A perturbation series with a proved remainder for a particle on the 3-sphere

A particle on the unit 3-sphere has H = −∇² + V with V = gP and P = −3 cos θ − 2 cos³θ (ħ²/2m = 1), where θ is the angle from a pole. E₀ is its lowest energy. Enclose E₀ for every g ≥ 0.

Bounds are rounded outwards (lower ones down, upper ones up). Percentage gaps come from the rounded numbers as printed.

The ground state has no node, so work among functions of θ alone. Here ∇²ψ = ψ″ + 2ψ′ cot θ, with weight sin²θ. Put c = cos θ ∈ [−1, 1].

For W = w(c) sin θ, E₀ lies between the extremes of the local energy of exp(−∫W), U = V + div W − W², where div W = 3cw − (1 − c²)dw/dc. Expand W = gW₁ + g²W₂, and make U constant order by order. At order k, div Wₖ must be a source's mean minus that source, where ⟨cⁿ⁺²⟩/⟨cⁿ⟩ = (n + 1)/(n + 4) and odd moments vanish.

Order 1. The source is P = −2c³ − 3c, with mean 0. So div W₁ = 2c³ + 3c and W₁ = (2c²/5 + 19/15) sin θ.

Order 2. The source is −W₁² = 4c⁶/25 + 64c⁴/75 + 133c²/225 − 361/225, with mean 1/80 + 8/75 + 133/900 − 361/225 = −107/80. So div W₂ = −4c⁶/25 − 64c⁴/75 − 133c²/225 + 961/3600 and W₂ = (−c⁵/50 − 143c³/900 − 961c/3600) sin θ.

What remains is U = −107g²/80 + g³A − g⁴W₂², with A = −2W₁W₂ = −2c⁹/125 − 182c⁷/1125 − 5917c⁵/13500 − 13c³/216 + 18259c/27000. Now
  10A + 4 = (c + 2/3)²[(1 − c)[(c − 1/6)²[4c⁴/25 + 133c²/75 + (c/45 + 49307/8100)] + (1093c/4050 + 1812073/291600)] + 42293/43740] + (15245c/26244 + 14432/19683) ≥ 0
  4 − 10A = (c − 2/3)²[(c + 1)[(c + 1/6)²[4c⁴/25 + 133c²/75 + (49307/8100 − c/45)] + (1812073/291600 − 1093c/4050)] + 42293/43740] + (14432/19683 − 15245c/26244) ≥ 0
and as |cⁿ sin θ| ≤ √(nⁿ/(n + 1)ⁿ⁺¹), |W₂| ≤ (1/3600)(25√5/3 + 429√3/4 + 961/2) ≤ √(1/27). So
  −107g²/80 − 2g³/5 − g⁴/27 ≤ E₀ ≤ 2g³/5 − 107g²/80

At three couplings, the last bounds on E₀ and their gap as a share of the second-order term are
g | lower | upper | numerical (uncertified) | size of that term | gap
1/8 | −0.02169 | −0.02011 | −0.02083 | 0.0209 | 7.6%
1/2 | −0.387 | −0.284 | −0.318 | 0.334 | 31%
2 | −9.2 | −2.1 | −3.6 | 5.35 | 133%